# Decoupling the two spins with squares of Cholesky vectors: one C–O σ bond and two lone pairs of performic acid with its O1–C–O3–O4 dihedral at 0°

Performic acid (CH₂O₃, SMILES O=COO, with its heavy atoms numbered from the left), with its O1–C–O3–O4 dihedral at 0°. Bond lengths in Å: C–O3 1.32. We keep 6 electrons in 4 localized RHF/6-31G orbitals, and freeze the other 26. Filled in the mean field: 1 = σ(C–O3), 2 = sp(O3), 3 = p(O3). Empty: 4 = σ*(C–O3). The exchange integrals (pq|pq) listed below are rounded up, to keep the repulsion positive.

H = Σ h_pq E_pq + ½ Σ (pq|rs) (E_pq E_rs − δ_qr E_ps), where E_pq = a†_p↑ a_q↑ + a†_p↓ a_q↓. It is defined by these rounded integrals, in millihartree, with h_pq = h_qp and (pq|rs) = (qp|rs) = (rs|pq). Any others are zero.
h11 = −4509, h22 = −4263, h33 = −3936, h44 = −2790, h12 = −340, h14 = 681, h24 = 43
(11|11) = 872, (11|22) = 588, (11|33) = 663, (11|44) = 716, (22|22) = 916, (22|33) = 707, (22|44) = 525, (33|33) = 735, (33|44) = 560, (44|44) = 667
(12|12) = 24, (13|13) = 73, (14|14) = 172, (23|23) = 95, (24|24) = 36, (34|34) = 27
(11|12) = 19, (11|14) = −105, (11|24) = −52, (22|12) = 24, (22|14) = −159, (22|24) = 33, (33|12) = 33, (33|14) = −151, (33|24) = −8, (44|12) = 6, (44|14) = −30, (44|24) = −44
(12|14) = −25, (12|24) = −17, (13|23) = 48, (13|34) = −28, (14|24) = −14, (23|34) = −18

Proved bounds are rounded outwards, and the gaps between them come from the printed numbers. Means, estimates and other approximate numbers below are rounded one at a time, so a list of them can miss its exact total in the last digit, and one that shows as zero may just be small. The bounds and gains that are used to compare choices come from unrounded coefficients, so a proof with rounded ones can differ from them. Choices that are combined are tuned again together, so their gains do not simply add.

The aim is to bound the lowest energy E of 6 electrons from below. Every level has a state with three electrons of each spin. One spin then has 4 states, against 16 for both together. So the plan is to pay for the repulsion between opposite spins with squares, and to solve what is left for each spin exactly.

## A trial state

H is small enough to diagonalize numerically, so we use the ground state and its energy to choose a short trial state, allowing up to seven configurations and 26 determinants in all. For an upper bound, mix these configurations, where |↑↓22⟩ means a†_1↑ a†_2↓ a†_3↑ a†_3↓ a†_4↑ a†_4↓ acting on the vacuum, and so on:
φ1 = |2220⟩
φ2 = |0222⟩
φ3 = |↑↓22⟩ − |↓↑22⟩
φ4 = |2022⟩
The determinant |2220⟩ has the energy −2·4509 − 2·4263 − 2·3936 + 872 + 916 + 735 + 4·588 + 4·663 + 4·707 − 2·24 − 2·73 − 2·95 = −15445. By the Slater–Condon rules, the lower triangle of ⟨φi|H + 15445|φj⟩ is
φ1: 0
φ2: 172, 2637
φ3: 28, −544, 4534
φ4: 36, 24, −554, 2461
Take ψ = 100 φ1 − 7 φ2 − 2 φ3 − 2 φ4. Then ⟨ψ|H + 15445|ψ⟩ = −128199 and ⟨ψ|ψ⟩ = 10061, so E ≤ −15445 − 128199/10061 ≤ −15457.7.

## The repulsion between the spins

For one spin, let δn1 be the occupation of orbital 1 less its value in φ1, let T12 = a†_1 a_2 + a†_2 a_1, and so on, and let X_pq be δn_p for p = q and T_pq for p < q. Then
H = −6439 + H↑ + H↓ + C, with C = Σ (pq|rs) X_pq↑ X_rs↓.
Here H↑ has all the terms that act only on up electrons, along with the mean field of the down electrons in φ1, and likewise H↓. Eliminate δn4, since the δn add up to zero, and factorize C by Cholesky's method, each time taking the largest remaining diagonal element among the T that excite φ1. With the vectors rounded, and their weights lowered to keep the rest positive,
C = 171 L1↑ L1↓ + 34 L2↑ L2↓ + 26 L3↑ L3↓ + C′
L1 = T14 − 0.44 δn1 − 0.75 δn2 − 0.7 δn3 − 0.15 T12 − 0.08 T24
L2 = T24 − 0.4 δn1 + 1.91 δn2 + 0.76 δn3 − 0.55 T12 − 0.01 T14
L3 = T34 − 1.04 T13 − 0.67 T23
Exact elimination shows that the matrix of C′ is positive too, so C′ is a sum of more such terms.

## The plain squares

The square (L↑ + L↓)² shows that L↑ L↓ ≥ −½ L↑² − ½ L↓². Using this for every term cancels the repulsion within each spin too, and leaves each spin the one-electron operator
F = −4620.5 − 833.5 δn1 − 376.5 δn2 − 191 δn3 + 361 δn4 − 226.5 T12 − 59 T14 + 16 T24
Its lowest eigenvalue, rounded down and checked in exact arithmetic, gives Onsager's bound, E ≥ −6439 − 2·4624.5 = −15688, which is about 230.3 below the upper bound. In φ1, each T_ia from a filled to an empty orbital has ⟨T_ia²⟩ = 1, so these squares have the mean Σ (ia|ia) = 172 + 36 + 27 = 235.

## Squares that nearly vanish

Let A be the anti-Hermitian partner of L, with a†_i a_a − a†_a a_i in place of each such T_ia, and no other terms. Then L + A annihilates φ1. For any w > 0 and any y,
w |L↑ + y A↑ + L↓/4w|² = ½ L↑ L↓ + w |L↑ + y A↑|² + L↓²/16w,
where |B|² = B†B, and the same square with the spins exchanged pays for the other half. The plain square has w = ¼ and y = 0. With y near 1, a larger w lowers φ1 less, but lowers the state that L excites more. Suppose that L has the weight K, and that the state excited by its first T lies Δ above φ1 in F. If nothing else mattered, the best values would be w = √(Δ² + K²)/4K and y = Δ/√(Δ² + K²), and would raise the bound by K + Δ − √(Δ² + K²).

That estimate takes each vector alone, and ignores all other states and terms. The last column is what each really adds to those above it, with every w and y tuned (computed, not proved).

| vector | K | Δ | estimated w | estimated gain | computed gain |
| --- | --- | --- | --- | --- | --- |
| L1 | 171 | 1194.5 | 1.8 | 158.8 | 150.2 |
| L2 | 34 | 737.5 | 5.4 | 33.2 | 40.6 |
| L3 | 26 | 552 | 5.3 | 25.4 | 26.5 |

Treat L1, L2 and L3, and keep the plain squares for the rest. Each spin is then left with the matrix F − Σ K (w |L + y A|² + L²/16w − ½ L²). Rounding can spoil the best w and y, so for a proof we tune them three times, with different safety margins, and keep the best rounded set.
Tuning gives (w, y) = (1.23, 1) for L1, (w, y) = (1.11, 1.08) for L2 and (w, y) = (2.7, 1.02) for L3. With one spin's occupations written in a row, the diagonal elements of its matrix are then about
1110: −4516, 1101: −4510, 1011: −4230, 0111: −4292
Its lowest eigenvector has a weight of about 1.00 on the mean field, and its lowest eigenvalue is at least −4516.1. So E ≥ −6439 − 2·4516.1 = −15471.2.

The lower bound is at most 13.5 below the upper bound. Evaluating each nonnegative part in ψ shows where that slack lies.

| part | slack |
| --- | --- |
| the squares for L1 | 2.5 |
| the squares for L2 | 4.0 |
| the squares for L3 | 1.8 |
| the plain squares for the rest of C | 3.9 |
| each spin's matrix, above its lowest eigenvalue | 1.3 |

We also tried measuring each X in the squares from a new centre, found by a numerical search. A proof with the new centres raises the bound by only about 0.6, so keep the simpler one.

## Result

So −15471.2 ≤ E ≤ −15457.7 is proved for this Hamiltonian. The window is 13.5 millihartree wide, against the 12.7 by which the upper bound lies below the mean-field determinant. Diagonalizing in floating point gives E ≈ −15458.1, which isn't part of the proof.

# The same method for one C–O σ bond and two lone pairs of performic acid with its O1–C–O3–O4 dihedral at 60°

Performic acid (CH₂O₃, SMILES O=COO, with its heavy atoms numbered from the left), turned about its C–O3 bond so that the dihedral O1–C–O3–O4 is 60° (from 0°). Bond lengths in Å: C–O3 1.32. We keep 6 electrons in 4 localized RHF/6-31G orbitals, and freeze the other 26. Filled in the mean field: 1 = σ(C–O3), 2 = sp(O3), 3 = p(O3). Empty: 4 = σ*(C–O3). The exchange integrals (pq|pq) listed below are rounded up, to keep the repulsion positive.

H = Σ h_pq E_pq + ½ Σ (pq|rs) (E_pq E_rs − δ_qr E_ps), where E_pq = a†_p↑ a_q↑ + a†_p↓ a_q↓. It is defined by these rounded integrals, in millihartree, with h_pq = h_qp and (pq|rs) = (qp|rs) = (rs|pq). Any others are zero.
h11 = −4494, h22 = −4268, h33 = −4000, h44 = −2791, h12 = −350, h13 = 4, h14 = 697, h23 = −18, h24 = 38, h34 = 4
(11|11) = 869, (11|22) = 584, (11|33) = 668, (11|44) = 717, (22|22) = 901, (22|33) = 726, (22|44) = 526, (33|33) = 777, (33|44) = 564, (44|44) = 670
(12|12) = 24, (13|13) = 70, (14|14) = 174, (23|23) = 102, (24|24) = 36, (34|34) = 27
(11|12) = 21, (11|13) = −1, (11|14) = −102, (11|24) = −53, (11|34) = −3, (22|12) = 22, (22|14) = −157, (22|23) = 8, (22|24) = 33, (22|34) = 1, (33|12) = 36, (33|13) = 3, (33|14) = −165, (33|23) = 8, (33|24) = −6, (33|34) = −1, (44|12) = 8, (44|13) = −3, (44|14) = −30, (44|23) = −1, (44|24) = −44, (44|34) = −3
(12|13) = −1, (12|14) = −26, (12|24) = −17, (12|34) = −1, (13|14) = −2, (13|23) = 50, (13|34) = −33, (14|23) = −3, (14|24) = −13, (14|34) = −2, (23|24) = 2, (23|34) = −20, (24|34) = 1

The aim is to bound the lowest energy E of 6 electrons from below. Every level has a state with three electrons of each spin. One spin then has 4 states, against 16 for both together.

## A trial state

H is small enough to diagonalize numerically, so we use the ground state and its energy to choose a short trial state, allowing up to seven configurations and 26 determinants in all. For an upper bound, mix these configurations, where |↑↓22⟩ means a†_1↑ a†_2↓ a†_3↑ a†_3↓ a†_4↑ a†_4↓ acting on the vacuum, and so on:
φ1 = |2220⟩
φ2 = |0222⟩
φ3 = |↑↓22⟩ − |↓↑22⟩
φ4 = |2022⟩
The determinant |2220⟩ has the energy −2·4494 − 2·4268 − 2·4000 + 869 + 901 + 777 + 4·584 + 4·668 + 4·726 − 2·24 − 2·70 − 2·102 = −15457. By the Slater–Condon rules, the lower triangle of ⟨φi|H + 15457|φj⟩ is
φ1: 0
φ2: 174, 2621
φ3: 26, −554, 4524
φ4: 36, 24, −556, 2457
Take ψ = 100 φ1 − 7 φ2 − 2 φ3 − 2 φ4. Then ⟨ψ|H + 15457|ψ⟩ = −131335 and ⟨ψ|ψ⟩ = 10061, so E ≤ −15457 − 131335/10061 ≤ −15470.0.

## The repulsion between the spins

For one spin, let δn1 be the occupation of orbital 1 less its value in φ1, let T12 = a†_1 a_2 + a†_2 a_1, and so on, and let X_pq be δn_p for p = q and T_pq for p < q. Then
H = −6503 + H↑ + H↓ + C, with C = Σ (pq|rs) X_pq↑ X_rs↓.
Eliminate δn4, since the δn add up to zero, and factorize C by Cholesky's method, each time taking the largest remaining diagonal element among the T that excite φ1. With the vectors rounded, and their weights lowered to keep the rest positive,
C = 172 L1↑ L1↓ + 34 L2↑ L2↓ + 26 L3↑ L3↓ + C′
L1 = T14 − 0.41 δn1 − 0.73 δn2 − 0.78 δn3 − 0.15 T12 − 0.01 T13 − 0.02 T23 − 0.07 T24 − 0.01 T34
L2 = T24 − 0.4 δn1 + 1.94 δn2 + 0.81 δn3 − 0.53 T12 − 0.03 T14 + 0.05 T23 + 0.03 T34
L3 = T34 − 0.01 δn1 + 0.03 δn2 − 0.01 δn3 − 0.03 T12 − 1.23 T13 − 0.01 T14 − 0.75 T23 − 0.01 T24
Exact elimination shows that the matrix of C′ is positive too, so C′ is a sum of more such terms.

## The plain squares

The square (L↑ + L↓)² shows that L↑ L↓ ≥ −½ L↑² − ½ L↓². Using this for every term cancels the repulsion within each spin too, and leaves each spin the one-electron operator
F = −4595.5 − 820.5 δn1 − 377.5 δn2 − 146 δn3 + 369.5 δn4 − 232 T12 + 8 T13 − 60 T14 + 6 T23 + 14.5 T24
Its lowest eigenvalue, rounded down and checked in exact arithmetic, gives Onsager's bound, E ≥ −6503 − 2·4599.5 = −15702, which is about 232.0 below the upper bound. In φ1, each T_ia from a filled to an empty orbital has ⟨T_ia²⟩ = 1, so these squares have the mean Σ (ia|ia) = 174 + 36 + 27 = 237.

## Squares that nearly vanish

The last column is what each really adds to those above it, with every w and y tuned (computed, not proved).

| vector | K | Δ | estimated w | estimated gain | computed gain |
| --- | --- | --- | --- | --- | --- |
| L1 | 172 | 1190 | 1.7 | 159.6 | 149.8 |
| L2 | 34 | 747 | 5.5 | 33.2 | 40.6 |
| L3 | 26 | 515.5 | 5.0 | 25.3 | 26.9 |

Treat L1, L2 and L3, and keep the plain squares for the rest.
Tuning gives (w, y) = (1.23, 1) for L1, (w, y) = (1.12, 1.07) for L2 and (w, y) = (1.97, 1.03) for L3. With one spin's occupations written in a row, the diagonal elements of its matrix are then about
1110: −4491, 1101: −4457, 1011: −4190, 0111: −4269
Its lowest eigenvector has a weight of about 0.99 on the mean field, and its lowest eigenvalue is at least −4490.9. So E ≥ −6503 − 2·4490.9 = −15484.8.

The lower bound is at most 14.8 below the upper bound.

| part | slack |
| --- | --- |
| the squares for L1 | 2.5 |
| the squares for L2 | 3.8 |
| the squares for L3 | 2.3 |
| the plain squares for the rest of C | 4.9 |
| each spin's matrix, above its lowest eigenvalue | 1.3 |

We also tried measuring each X in the squares from a new centre, found by a numerical search. A proof with the new centres raises the bound by only about 1.0, so keep the simpler one.

## Result

So −15484.8 ≤ E ≤ −15470.0 is proved for this Hamiltonian. The window is 14.8 millihartree wide, against the 13 by which the upper bound lies below the mean-field determinant. Diagonalizing in floating point gives E ≈ −15470.4, which isn't part of the proof.

# The same method for one N–N σ bond and two lone pairs of methylhydrazine with its N2–N3 bond stretched to 1.65 Å

Methylhydrazine (CH₆N₂, SMILES CNN, with its heavy atoms numbered from the left), with its N2–N3 bond stretched from 1.42 to 1.65 Å. We keep 6 electrons in 4 localized RHF/cc-pVDZ orbitals, and freeze the other 20. Filled in the mean field: 1 = sp(N2), 2 = sp(N3), 3 = σ(N2–N3). Empty: 4 = σ*(N2–N3). The exchange integrals (pq|pq) listed below are rounded up, to keep the repulsion positive.

H = Σ h_pq E_pq + ½ Σ (pq|rs) (E_pq E_rs − δ_qr E_ps), where E_pq = a†_p↑ a_q↑ + a†_p↓ a_q↓. It is defined by these rounded integrals, in millihartree, with h_pq = h_qp and (pq|rs) = (qp|rs) = (rs|pq). Any others are zero.
h11 = −2690, h22 = −2688, h33 = −3103, h44 = −2603, h12 = −6, h13 = −164, h14 = −109, h23 = −159, h24 = 112, h34 = −7
(11|11) = 742, (11|22) = 272, (11|33) = 468, (11|44) = 505, (22|22) = 738, (22|33) = 470, (22|44) = 492, (33|33) = 641, (33|44) = 619, (44|44) = 649
(12|12) = 1, (13|13) = 27, (14|14) = 35, (23|23) = 28, (24|24) = 34, (34|34) = 190
(11|12) = −3, (11|13) = 23, (11|14) = 10, (11|23) = 9, (11|24) = −23, (11|34) = 152, (22|12) = −2, (22|13) = 10, (22|14) = 22, (22|23) = 23, (22|24) = −11, (22|34) = −148, (33|13) = 25, (33|14) = 32, (33|23) = 24, (33|24) = −33, (44|12) = −1, (44|13) = 19, (44|14) = 25, (44|23) = 18, (44|24) = −27, (44|34) = 9
(12|14) = −1, (12|24) = 1, (13|14) = 28, (13|23) = 3, (13|24) = −2, (13|34) = 8, (14|23) = 2, (14|24) = −2, (14|34) = −2, (23|24) = −28, (23|34) = −9, (24|34) = −3

The aim is to bound the lowest energy E of 6 electrons from below. Every level has a state with three electrons of each spin. One spin then has 4 states, against 16 for both together.

## A trial state

H is small enough to diagonalize numerically, so we use the ground state and its energy to choose a short trial state, allowing up to seven configurations and 26 determinants in all. For an upper bound, mix these configurations, where |2↑↓2⟩ means a†_1↑ a†_1↓ a†_2↑ a†_3↓ a†_4↑ a†_4↓ acting on the vacuum, and so on:
φ1 = |2220⟩
φ2 = |2202⟩
φ3 = |0222⟩
φ4 = |2022⟩
φ5 = |2↑↓2⟩ − |2↓↑2⟩
The determinant |2220⟩ has the energy −2·2690 − 2·2688 − 2·3103 + 742 + 738 + 641 + 4·272 + 4·468 + 4·470 − 2·1 − 2·27 − 2·28 = −10113. By the Slater–Condon rules, the lower triangle of ⟨φi|H + 10113|φj⟩ is
φ1: 0
φ2: 190, 1216
φ3: 35, 27, 1173
φ4: 34, 28, 1, 1217
φ5: 6, −158, 0, −156, 2050
Take ψ = 50 φ1 − 8 φ2 − φ3 − φ4 − φ5. Then ⟨ψ|H + 10113|ψ⟩ = −79194 and ⟨ψ|ψ⟩ = 2568, so E ≤ −10113 − 79194/2568 ≤ −10143.8.

## The repulsion between the spins

For one spin, let δn1 be the occupation of orbital 1 less its value in φ1, let T12 = a†_1 a_2 + a†_2 a_1, and so on, and let X_pq be δn_p for p = q and T_pq for p < q. Then
H = −4541 + H↑ + H↓ + C, with C = Σ (pq|rs) X_pq↑ X_rs↓.
Eliminate δn4, since the δn add up to zero, and factorize C by Cholesky's method, each time taking the largest remaining diagonal element among the T that excite φ1. With the vectors rounded, and their weights lowered to keep the rest positive,
C = 188 L1↑ L1↓ + 34 L2↑ L2↓ + 33 L3↑ L3↓ + C′
L1 = T34 + 0.75 δn1 − 0.83 δn2 − 0.05 δn3 + 0.04 T13 − 0.01 T14 − 0.05 T23 − 0.02 T24
L2 = T14 − 0.39 δn1 − 0.13 δn2 + 0.2 δn3 − 0.03 T12 + 0.8 T13 + 0.05 T23 − 0.06 T24
L3 = T24 + 0.18 δn1 + 0.37 δn2 − 0.17 δn3 + 0.03 T12 − 0.01 T13 − 0.83 T23 + 0.02 T34
Exact elimination shows that the matrix of C′ is positive too, so C′ is a sum of more such terms.

## The plain squares

The square (L↑ + L↓)² shows that L↑ L↓ ≥ −½ L↑² − ½ L↓². Using this for every term cancels the repulsion within each spin too, and leaves each spin the one-electron operator
F = −2915.5 − 128.5 δn1 − 128.5 δn2 − 388 δn3 + 175 δn4 − 14 T12 − 71 T13 − 3 T14 − 69 T23 + 2 T24 − 3.5 T34
Its lowest eigenvalue, rounded down and checked in exact arithmetic, gives Onsager's bound, E ≥ −4541 − 2·2915.6 = −10372.2, which is about 228.4 below the upper bound. In φ1, each T_ia from a filled to an empty orbital has ⟨T_ia²⟩ = 1, so these squares have the mean Σ (ia|ia) = 35 + 34 + 190 = 259.

## Squares that nearly vanish

The last column is what each really adds to those above it, with every w and y tuned (computed, not proved).

| vector | K | Δ | estimated w | estimated gain | computed gain |
| --- | --- | --- | --- | --- | --- |
| L1 | 188 | 563 | 0.8 | 157.4 | 154.0 |
| L2 | 34 | 303.5 | 2.2 | 32.1 | 18.4 |
| L3 | 33 | 303.5 | 2.3 | 31.2 | 30.7 |

Treat L1, L2 and L3, and keep the plain squares for the rest.
Tuning gives (w, y) = (0.6, 0.92) for L1, (w, y) = (0.73, 0.97) for L2 and (w, y) = (0.72, 0.96) for L3. With one spin's occupations written in a row, the diagonal elements of its matrix are then about
1110: −2814, 1101: −2709, 1011: −2725, 0111: −2725
Its lowest eigenvector has a weight of about 0.96 on the mean field, and its lowest eigenvalue is at least −2814.1. So E ≥ −4541 − 2·2814.1 = −10169.2.

The lower bound is at most 25.4 below the upper bound.

| part | slack |
| --- | --- |
| the squares for L1 | 3.1 |
| the squares for L2 | 5.6 |
| the squares for L3 | 5.7 |
| the plain squares for the rest of C | 6.3 |
| each spin's matrix, above its lowest eigenvalue | 4.6 |
| rounding of the total and of the rows above | 0.1 |

We also tried measuring each X in the squares from a new centre, found by a numerical search. A proof with the new centres raises the bound by only about 0.2, so keep the simpler one.

## Result

So −10169.2 ≤ E ≤ −10143.8 is proved for this Hamiltonian. The window is 25.4 millihartree wide, against the 30.8 by which the upper bound lies below the mean-field determinant. Diagonalizing in floating point gives E ≈ −10144.5, which isn't part of the proof.

# The same method for one N–N σ bond and two lone pairs of methylhydrazine with its N2–N3 bond stretched to 2.90 Å

Methylhydrazine (CH₆N₂, SMILES CNN, with its heavy atoms numbered from the left), with its N2–N3 bond stretched from 1.42 to 2.90 Å. We keep 6 electrons in 4 localized RHF/cc-pVDZ orbitals, and freeze the other 20. Filled in the mean field: 1 = sp(N2), 2 = sp(N3), 3 = σ(N2–N3). Empty: 4 = σ*(N2–N3). The exchange integrals (pq|pq) listed below are rounded up, to keep the repulsion positive.

H = Σ h_pq E_pq + ½ Σ (pq|rs) (E_pq E_rs − δ_qr E_ps), where E_pq = a†_p↑ a_q↑ + a†_p↓ a_q↓. It is defined by these rounded integrals, in millihartree, with h_pq = h_qp and (pq|rs) = (qp|rs) = (rs|pq). Any others are zero.
h11 = −2451, h22 = −2463, h33 = −2163, h44 = −2209, h12 = −1, h13 = −61, h14 = −64, h23 = −71, h24 = 61, h34 = 11
(11|11) = 774, (11|22) = 192, (11|33) = 372, (11|44) = 449, (22|22) = 766, (22|33) = 400, (22|44) = 397, (33|33) = 404, (33|44) = 426, (44|44) = 476
(12|12) = 1, (13|13) = 32, (14|14) = 46, (23|23) = 37, (24|24) = 37, (34|34) = 214
(11|12) = −2, (11|13) = −6, (11|14) = 1, (11|23) = 13, (11|24) = −14, (11|34) = 202, (22|12) = −2, (22|13) = 12, (22|14) = 15, (22|23) = −3, (22|24) = −2, (22|34) = −199, (33|12) = −1, (33|13) = 12, (33|14) = 15, (33|23) = 14, (33|24) = −14, (33|34) = −16, (44|12) = −2, (44|13) = 8, (44|14) = 13, (44|23) = 11, (44|24) = −14, (44|34) = 26
(13|14) = 37, (13|23) = 3, (13|24) = −2, (13|34) = −3, (14|23) = 2, (14|24) = −2, (14|34) = −2, (23|24) = −36, (23|34) = 2, (24|34) = −2

The aim is to bound the lowest energy E of 6 electrons from below. Every level has a state with three electrons of each spin. One spin then has 4 states, against 16 for both together.

## A trial state

H is small enough to diagonalize numerically, so we use the ground state and its energy to choose a short trial state, allowing up to seven configurations and 26 determinants in all. For an upper bound, mix these configurations, where |22↑↓⟩ means a†_1↑ a†_1↓ a†_2↑ a†_2↓ a†_3↑ a†_4↓ acting on the vacuum, and so on:
φ1 = |2220⟩
φ2 = |2202⟩
φ3 = |22↑↓⟩ − |22↓↑⟩
φ4 = |↑2↓2⟩ − |↓2↑2⟩
φ5 = |2↑↓2⟩ − |2↓↑2⟩
φ6 = |2↑2↓⟩ − |2↓2↑⟩
φ7 = |0222⟩
The determinant |2220⟩ has the energy −2·2451 − 2·2463 − 2·2163 + 774 + 766 + 404 + 4·192 + 4·372 + 4·400 − 2·1 − 2·32 − 2·37 = −8494. By the Slater–Condon rules, the lower triangle of ⟨φi|H + 8494|φj⟩ is
φ1: 0
φ2: 214, 248
φ3: 0, 84, 648
φ4: 4, −50, −2, 664
φ5: 4, −48, 2, 28, 858
φ6: 2, −4, 38, 4, −522, 532
φ7: 46, 32, −74, −14, 0, 0, 786
Take ψ = 50 φ1 − 30 φ2 + 3 φ3 − 2 φ4 − 2 φ5 − 2 φ6 − φ7. Then ⟨ψ|H + 8494|ψ⟩ = −439994 and ⟨ψ|ψ⟩ = 3443, so E ≤ −8494 − 439994/3443 ≤ −8621.7.

## The repulsion between the spins

For one spin, let δn1 be the occupation of orbital 1 less its value in φ1, let T12 = a†_1 a_2 + a†_2 a_1, and so on, and let X_pq be δn_p for p = q and T_pq for p < q. Then
H = −3872 + H↑ + H↓ + C, with C = Σ (pq|rs) X_pq↑ X_rs↓.
Eliminate δn4, since the δn add up to zero, and factorize C by Cholesky's method, each time taking the largest remaining diagonal element among the T that excite φ1. With the vectors rounded, and their weights lowered to keep the rest positive,
C = 212 L1↑ L1↓ + 45 L2↑ L2↓ + 36 L3↑ L3↓ + C′
L1 = T34 + 0.82 δn1 − 1.05 δn2 − 0.2 δn3 − 0.01 T13 − 0.01 T14 + 0.01 T23 − 0.01 T24
L2 = T14 − 0.22 δn1 + 0.03 δn3 + 0.8 T13 + 0.04 T23 − 0.04 T24
L3 = T24 + 0.04 δn1 + 0.26 δn2 − 0.01 δn3 − 0.02 T13 − 0.01 T14 − 0.97 T23
Exact elimination shows that the matrix of C′ is positive too, so C′ is a sum of more such terms.

## The plain squares

The square (L↑ + L↓)² shows that L↑ L↓ ≥ −½ L↑² − ½ L↓². Using this for every term cancels the repulsion within each spin too, and leaves each spin the one-electron operator
F = −2459.5 − 201.5 δn1 − 167.5 δn2 − 154.5 δn3 − 51.5 δn4 − 9.5 T12 − 27 T13 − 7.5 T14 − 27.5 T23 + 8 T24 − 20.5 T34
Its lowest eigenvalue, rounded down and checked in exact arithmetic, gives Onsager's bound, E ≥ −3872 − 2·2465 = −8802, which is about 180.3 below the upper bound. In φ1, each T_ia from a filled to an empty orbital has ⟨T_ia²⟩ = 1, so these squares have the mean Σ (ia|ia) = 46 + 37 + 214 = 297.

## Squares that nearly vanish

The last column is what each really adds to those above it, with every w and y tuned (computed, not proved).

| vector | K | Δ | estimated w | estimated gain | computed gain |
| --- | --- | --- | --- | --- | --- |
| L1 | 212 | 103 | 0.3 | 79.3 | 49.2 |
| L2 | 45 | 150 | 0.9 | 38.4 | 2.3 |
| L3 | 36 | 116 | 0.8 | 30.5 | 26.6 |

Treat L1 and L3, and keep the plain squares for the rest.
Tuning gives (w, y) = (0.26, 0.31) for L1 and (w, y) = (0.32, 1.12) for L3. With one spin's occupations written in a row, the diagonal elements of its matrix are then about
1110: −2420, 1101: −2397, 1011: −2385, 0111: −2310
Its lowest eigenvector has a weight of about 0.45 on the mean field, and its lowest eigenvalue is at least −2426.8. So E ≥ −3872 − 2·2426.8 = −8725.6.

The lower bound is at most 103.9 below the upper bound.

| part | slack |
| --- | --- |
| the squares for L1 | 7.6 |
| the squares for L3 | 21.0 |
| the plain squares for the rest of C | 53.4 |
| each spin's matrix, above its lowest eigenvalue | 21.8 |
| rounding of the total and of the rows above | 0.1 |

## Recentring

Each spin can now move away from the mean field without paying for the repulsion between the two spins' displacements. To make it pay, measure each X from a new centre x. Then
C = Σ (pq|rs) [(X↑ − x)_pq (X↓ − x)_rs + x_pq (X↑ + X↓ − x)_rs].
Treat the first term as before, with the same A, and give each spin its own linear term and half of the constant. The best centres are the means of the X in the lowest state, or mixture of states, that results.

In the present eigenvector, the largest means are about 0.55 for δn4, −0.61 for T24 and 0.79 for T34. With every vector treated, and the centres tuned to suit, going back to the plain square would lose about 31.1 for L2 (computed, not proved). So treat L2 too. For that choice, a numerical search leads to the centres −0.04 for δn1, −0.03 for δn2, −0.31 for δn3, 0.38 for δn4, −0.05 for T12, 0.21 for T13, −0.09 for T14, 0.18 for T23, 0.08 for T24 and −0.02 for T34.
Tuning gives (w, y) = (0.26, 0.34) for L1, (w, y) = (0.38, 0.86) for L2 and (w, y) = (0.37, 0.92) for L3. With one spin's occupations written in a row, the diagonal elements of its matrix are then about
1110: −2405, 1101: −2392, 1011: −2347, 0111: −2348
Its lowest eigenvector has a weight of about 0.98 on the mean field, and its lowest eigenvalue is at least −2406. So E ≥ −3872 − 2·2406 = −8684.

The lower bound is at most 62.3 below the upper bound.

| part | slack |
| --- | --- |
| the squares for L1 | 4.3 |
| the squares for L2 | 19.2 |
| the squares for L3 | 19.5 |
| the plain squares for the rest of C | 13.1 |
| each spin's matrix, above its lowest eigenvalue | 6.1 |
| rounding of the total and of the rows above | 0.1 |

## Result

So −8684.0 ≤ E ≤ −8621.7 is proved for this Hamiltonian. The window is 62.3 millihartree wide, against the 127.7 by which the upper bound lies below the mean-field determinant. Diagonalizing in floating point gives E ≈ −8622.6, which isn't part of the proof.